Barta bounds for the 5dπ level of AlH¹³⁺ at R = 1

An electron in ℝ³ has H = −½Δ − 13/r_A − 1/r_B in atomic units, with A and B fixed 1 apart. With ξ = r_A+r_B and η = r_B−r_A, 5dπ is ρe^(iφ)f(ξ)g(η), in cylindrical ρ and φ, where f has 2 nodes and g has one node. We enclose its energy E without any integral.

Bounds are rounded outwards (lower ones down, upper ones up). Gaps come from the printed bounds.

For E = −2p², 2r_Ar_B(H−E) acts on fg as the sum of
X = −(ξ²−1)∂² − 4ξ∂ + p²(ξ²−1) − 14ξ and Y = −(1−η²)∂² + 4η∂ + p²(1−η²) − 12η.
X's third eigenvalue α and Y's second β grow with p and cancel at 5dπ, so α + β ≥ 0 at some p proves E ≥ −2p². Barta's inequality, applied between the nodes, keeps them within the ranges of Xf/f and Yg/g for trial functions with the right numbers of nodes. These ratios have poles unless Xf and Yg vanish at the nodes.

From below, take p = 1.388, t = (ξ−1)/(ξ+1) in [0,1), and f = (ξ+1)^(3.044) e^(−1.388ξ)h(t). Then Xf/f has the term (2.776×5.044 − 14)ξ ≥ 0.002144, and the rest is −14.5381 − 12.3099t − [t(1−t)²h″ + (2 − 1.464t − 6.088t²)h′]/h. Put h = (t−0.2996)(t−0.571)exp(∫v dt) with v ≈ 0.2436 − 0.0394t, which makes Xf vanish at 0.2996 and 0.571. That makes the rest
−4.8472 − 0.1404t + 0.2633t² − 0.1422t³ + 0.0223t⁴ − 0.0016t⁵,
whose turning and end values are −4.8472 at t = 0, −4.8699 at 0.37 and −4.8457 at 1. Adding the ξ term's 0.002144, α ≥ −4.868.
Put g = (η−0.593)exp(∫v dη) with v = ℓ + (η−0.593)(−0.168), where ℓ ≈ 1.8293 has the least degree that makes Yg vanish at 0.593. Then Yg/g = 1.9265 − 12η − 1.9265η² − (1−η²)(3.5526 − 0.6481η + 0.0282η²) + 4η(1.9289 − 0.168η) − (−6.5055 − 3.6585η + 0.336η²), the last bracket coming from differentiating the factor (η−0.593). That is
4.8795 + 0.0221η + 0.5898η² − 0.6481η³ + 0.0282η⁴,
whose turning and end values are 6.1235 at η = −1, 4.8793 at −0.02, 4.9701 at 0.65 and 4.8715 at 1. So β ≥ 4.871, α + β ≥ 0.003, and E ≥ −2(1.388)² ≥ −3.854. Here and below, coefficients are shown rounded, but each step and value uses the exact ones.

From above, take p = 1.36, and f = (ξ+1)^(3.14) e^(−1.36ξ)h(t). Then Xf/f has the term (2.72×5.14 − 14)ξ ≤ −0.0192, and the rest is −14.821 − 13.000t − [t(1−t)²h″ + (2 − 1.16t − 6.28t²)h′]/h. Put h = (t−0.314)(t−0.583)exp(∫v dt) with v ≈ 0.273 + 0.014t, which makes Xf vanish at 0.314 and 0.583. That makes the rest
−5.568 − 0.559t + 0.894t² − 0.042t³ − 0.007t⁴ − 0.0002t⁵,
whose turning and end values are −5.568 at t = 0, −5.657 at 0.32 and −5.283 at 1. Adding the ξ term's −0.0192, α ≤ −5.30.
Put g = (η−0.59)exp(∫v dη) with v = ℓ + (η−0.59)(−0.32), where ℓ ≈ 1.810 has the least degree that makes Yg vanish at 0.59. Then Yg/g = 1.850 − 12η − 1.850η² − (1−η²)(3.676 − 1.279η + 0.102η²) + 4η(1.999 − 0.32η) − (−6.776 − 3.620η + 0.64η²)
= 4.950 + 0.895η − 0.196η² − 1.279η³ + 0.102η⁴,
whose turning and end values are 5.240 at η = −1, 4.619 at −0.52, 5.201 at 0.44 and 4.472 at 1. So β ≤ 5.25, α + β ≤ −0.05, and E ≤ −2(1.36)² ≤ −3.69.

At p = 1.388, α's floor −4.868 becomes −5.98 with the node 0.2996 at 0.2896, −9.81 with the node 0.2996 at 0.3096, −15.94 with the node 0.571 at 0.561 and −6.67 with the node 0.571 at 0.581. At p = 1.388, β's floor 4.871 becomes 2.60 with the node 0.593 at 0.543, 3.40 with the node 0.593 at 0.643 and 4.56 without the coefficient −0.168. Without (ξ+1)^(3.044), Xf/f would fall like −8.448ξ and give no bound.

Tuning p, the nodes and the polynomials in the two exponents, of the listed degrees in t and η, gives these bounds on E. It starts from a fit to the finite-difference results below. The slack is how far the floors lie under α and β at the true p.
degrees | lower | upper | gap/(−E) | slack under α, β | time
2, 1 | −3.91 | −3.54 | 9.6% | 0.004, 0.4 | 0.1 s
2, 2 | −3.850 | −3.779 | 1.9% | 0.004, 0.07 | 90 ms
3, 3 | −3.841 | −3.827 | 0.36% | 6×10⁻⁵, 0.02 | 0.1 s
3, 4 | −3.8380 | −3.8352 | 0.073% | 6×10⁻⁵, 0.004 | 0.1 s
4, 5 | −3.83732 | −3.83664 | 0.018% | 7×10⁻⁶, 0.0008 | 0.1 s
5, 7 | −3.837180 | −3.837143 | 0.00096% | <10⁻⁶, 6×10⁻⁵ | 0.2 s
6, 9 | −3.8371694 | −3.8371670 | 6.3×10⁻⁵% | <10⁻⁶, 5×10⁻⁶ | 0.2 s

Finite differences, uncertified, give E ≈ −3.83717 and α = −β ≈ −4.937, with f vanishing at t ≈ 0.301 and 0.572 and g vanishing at η ≈ 0.593.